Temple and Schur bounds for Fe₄ as a three-armed star

Site 1 is Fe³⁺ (s = 5/2); sites 2, 3, 4 are Fe²⁺ (s = 2). H = Σ J Sᵢ·Sⱼ over 3 bonds (model values, cm⁻¹):
J = 7 on 1–3
J = 6 on 1–2
J = 5 on 1–4
Bound E(S), the lowest energy of total spin S, and find the ground state's spin.

Bounds are rounded outwards (lower ones down, upper ones up), and the squared elements w and the terms of Schur's sum are rounded up. Errors and differences come from the printed numbers.

With S(…) summing spins, H is H₀ = 6 S₁·S(2,3,4) plus V = S₁·S₃ − S₁·S₄. If S(2,4) and S(2,3,4) have spins a and b, H₀ has Kambe's levels ε = −3 b(b+1) + 3 S(S+1) − 26.25. Piece by piece,
  S₁·S₃ ≥ −2×(5/2 + 1) = −7
  −S₁·S₄ ≥ −(5/2)×2 = −5
So V ≥ −7 − 5 = −12.

By Weyl, a sector's nth level is at least its nth ε − 12; ρ is this bound for n = 2. Its first Kambe state has ⟨H⟩ = η ≥ E, where each bond of V adds J × projection factors × the dot product of the groups it joins. V's squared elements w to other states follow from 6j symbols, and only nonzero ones are listed. Temple gives E ≥ η − Σw/(ρ − η) if η < ρ. The Schur complement gives E ≥ L if L < ρ and Σ w/(ε − 12 − L) ≤ η − L.

S = 7/2, 18 multiplets: (a, b) = (4, 6) at ε = −105, (3, 5) at −69, (4, 5) at −69, (2, 4) at −39, …
  η = −105 + 1×(1/3)×(−35/2) − 1×(1/3)×(−35/2) = −105, and ρ = −81.
  To (3, 5) at −69: w < 1.7235
  To (4, 5) at −69: w = (2×1 + 1)²×455/792 < 5.1705
  Temple: E ≥ −105 − 6.894/24 ≥ −105.288.
  Schur: L = −105.284 works, as 1.7235/24.284 + 5.1705/24.284 ≤ 0.07098 + 0.21292 = 0.2839 ≤ 0.284.

S = 5/2, 18 multiplets: (a, b) = (3, 5) at ε = −90, (4, 5) at −90, (2, 4) at −60, (3, 4) at −60, …
  η = −90 + 1×(2/5)×(−15) − 1×(3/10)×(−15) = −91.5. The lowest ε is degenerate, so Weyl's E ≥ −102 stands.

Diagonalization certifies −105.192522 ≤ E(7/2) ≤ −105.192521. Errors from that upper end, relative to η − E ≈ −105 + 105.192521 = 0.192521, with Schur and Ritz keeping the lowest Kambe states exactly:
  Weyl: ≥ −117 (6133%)
  Temple: ≥ −105.288 (50%)
  1 state: ≥ −105.284 (48%), ≤ −105 (100%)
  3 states: ≥ −105.19291 (0.20%), ≤ −105.1907 (0.95%)
  6 states: ≥ −105.192524 (<0.01%), ≤ −105.192510 (<0.01%)
Second-order perturbation theory, −105 − 1.7235/36 − 5.1705/36 ≈ −105.1915, is too high by 0.53% of η − E.

For other spins Weyl gives E(9/2) ≥ −90 from (4, 6), E(3/2) ≥ −87 from (2, 4), E(1/2) ≥ −72 from (1, 3), and no less for the rest. So S = 7/2 is lowest, by between −102 + 105.192521 = 3.192521 and −91.5 + 105.192522 = 13.692522 cm⁻¹.